Bottom of the lowest band, from local energies, in a tetragonal lattice with space group P4₂nm

A particle in the infinite continuum has H = −∇² + V, where

V = −0.5 C₁ + 0.5 C₂ − 1.5 C₃
C₁ = cos x cos z + cos y cos z
C₂ = cos x sin z + cos y sin z
C₃ = sin x sin y cos z

The coordinates are the phases bᵢ·r of the cell's reciprocal basis, so ∇² = ∂x² + ∂y² + 0.75∂z², with energies in units of ħ²b₁²/2m. Reciprocal vectors G = (h, j, l) have integer entries, and |G|² = h² + j² + 0.75l². Bound the least energy E₀, which is measured from V's mean.

Bounds are rounded outwards (lower ones down, upper ones up). Percentages come from the printed numbers.

Term by term V ≥ −(0.5×2 + 0.5×2 + 1.5×1) = −3.5, and subdividing the cell proves V ≥ v = −1.71. To improve on E₀ ≥ −1.71, write H = (∇ + ∇S)†·(∇ + ∇S) + ε, with S real and periodic. Here ε = V + ∇²S − |∇S|² is the local energy of exp(−S). The first term is nonnegative and annihilates exp(−S), so min ε ≤ E₀ ≤ max ε (Barta).

Build S from C₁, C₂ and C₃. Each symmetrized wave C below has −∇²C = tC, so its coefficient in ∇Cᵢ·∇Cⱼ is that in CᵢCⱼ times (tᵢ + tⱼ − t)/2.

wave | t | size at most
C₁ | 1.75 | 2
C₂ | 1.75 | 2
C₃ | 2.75 | 1
C₄ = cos x cos y | 2 | 1
C₅ = cos 2z | 3 | 1
C₆ = sin 2z | 3 | 1
C₇ = cos 2x + cos 2y | 4 | 2
C₈ = sin 2x sin y + sin x sin 2y | 5 | 2
C₉ = cos x cos y cos 2z | 5 | 1
C₁₀ = cos x cos y sin 2z | 5 | 1
C₁₁ = cos 2x cos 2z + cos 2y cos 2z | 7 | 2
C₁₂ = cos 2x sin 2z + cos 2y sin 2z | 7 | 2
C₁₃ = cos 2x cos 2y | 8 | 1
C₁₄ = sin 2x sin y cos 2z + sin x sin 2y cos 2z | 8 | 2
C₁₅ = sin 2x sin y sin 2z + sin x sin 2y sin 2z | 8 | 2
C₁₆ = cos 2x cos 2y cos 2z | 11 | 1

C₁² = 1/2 + C₄ + (1/2) C₅ + (1/4) C₇ + C₉ + (1/4) C₁₁, so |∇C₁|² = 7/8 + (3/4) C₄ + (1/8) C₅ − (1/16) C₇ − (3/4) C₉ − (7/16) C₁₁
C₁C₂ = (1/2) C₆ + C₁₀ + (1/4) C₁₂, so ∇C₁·∇C₂ = (1/8) C₆ − (3/4) C₁₀ − (7/16) C₁₂
C₁C₃ = (1/4) C₈ + (1/4) C₁₄, so ∇C₁·∇C₃ = −(1/16) C₈ − (7/16) C₁₄
C₂² = 1/2 + C₄ − (1/2) C₅ + (1/4) C₇ − C₉ − (1/4) C₁₁, so |∇C₂|² = 7/8 + (3/4) C₄ − (1/8) C₅ − (1/16) C₇ + (3/4) C₉ + (7/16) C₁₁
C₂C₃ = (1/4) C₁₅, so ∇C₂·∇C₃ = −(7/16) C₁₅
C₃² = 1/8 + (1/8) C₅ − (1/8) C₇ − (1/8) C₁₁ + (1/8) C₁₃ + (1/8) C₁₆, so |∇C₃|² = 11/32 + (5/32) C₅ − (3/32) C₇ + (3/32) C₁₁ − (5/32) C₁₃ − (11/32) C₁₆

For S = s₁C₁ + s₂C₂ + s₃C₃, ε has mean −0.875 s₁² − 0.875 s₂² − 0.34375 s₃², and its terms include C₁ times −0.5 − 1.75 s₁, C₂ times 0.5 − 1.75 s₂ and C₃ times −1.5 − 2.75 s₃.

The coefficients −2/7, 2/7 and −6/11 would make ∇²S cancel V. Tuned for a term-by-term estimate, S = −0.28 C₁ + 0.28 C₂ − 0.54 C₃ gives
ε = −0.2374375 − 0.01 C₁ + 0.01 C₂ − 0.015 C₃ − 0.1176 C₄ − 0.0455625 C₅ + 0.0196 C₆ + 0.0371375 C₇ + 0.0189 C₈ − 0.1176 C₁₀ − 0.0273375 C₁₁ − 0.0686 C₁₂ + 0.0455625 C₁₃ + 0.1323 C₁₄ − 0.1323 C₁₅ + 0.1002375 C₁₆.
The waves add up to at most 1.3344 in size, so E₀ ≥ −1.572.

Tuned for the true minimum, S = −0.22 C₁ + 0.2 C₂ − 0.44 C₃ gives
ε = −0.1439 − 0.115 C₁ + 0.15 C₂ − 0.29 C₃ − 0.0663 C₄ − 0.0313 C₅ + 0.011 C₆ + 0.023675 C₇ + 0.0121 C₈ + 0.0063 C₉ − 0.066 C₁₀ − 0.014475 C₁₁ − 0.0385 C₁₂ + 0.03025 C₁₃ + 0.0847 C₁₄ − 0.077 C₁₅ + 0.06655 C₁₆.
At (0, 0, 3π/2), ε ≈ −0.445, and subdivision proves −0.475 ≤ ε ≤ 0.38 everywhere.

Since min ε is concave in S, it can be maximized numerically, and then proved by subdivision. The listed waves join S in order of their terms' sizes in the last ε above. The shortfall is measured from the upper end of −0.2397 ≤ E₀ ≤ −0.2396, which Ritz's method and a Schur complement give in 632 fully symmetric functions (the ground state is positive, so it has that symmetry).

waves in S | rounded coefficients of C₁, C₂, C₃ | E₀ ≥ | relative shortfall | time
C₁, C₂ and C₃ | −0.22, 0.20, −0.44 | −0.473 | 97% | 0.1 s
+ C₁₄, C₁₅ | −0.25, 0.25, −0.51 | −0.416 | 74% | 0.4 s
+ C₄, C₁₂, C₁₆ | −0.27, 0.25, −0.50 | −0.330 | 38% | 1.8 s
+ C₅, C₆, C₇, C₈, C₉, C₁₀, C₁₁, C₁₃ | −0.27, 0.26, −0.52 | −0.290 | 21% | 4.8 s
+ 16 more from the previous row's ε | −0.28, 0.27, −0.52 | −0.268 | 12% | 1.1 s

Add one wave to C₁, C₂ and C₃ and optimize again, for six of the 13 others. C₄ with a rounded coefficient of −0.058 gives E₀ ≥ −0.457 (removing 6.9% of the shortfall), C₁₀ with 0.015 gives −0.462 (4.7%), C₁₂ with −0.0077 gives −0.461 (5.1%), C₁₄ with 0.0075 gives −0.449 (10%) and C₁₅ with −0.0047 gives −0.455 (7.7%). C₁₆ removes little or nothing.

Second-order perturbation theory gives −0.5²×(1/2)/1.75 − 0.5²×(1/2)/1.75 − 1.5²×(1/8)/2.75 ≈ −0.2451, which is provably too low, by about 2.3% of |E₀|.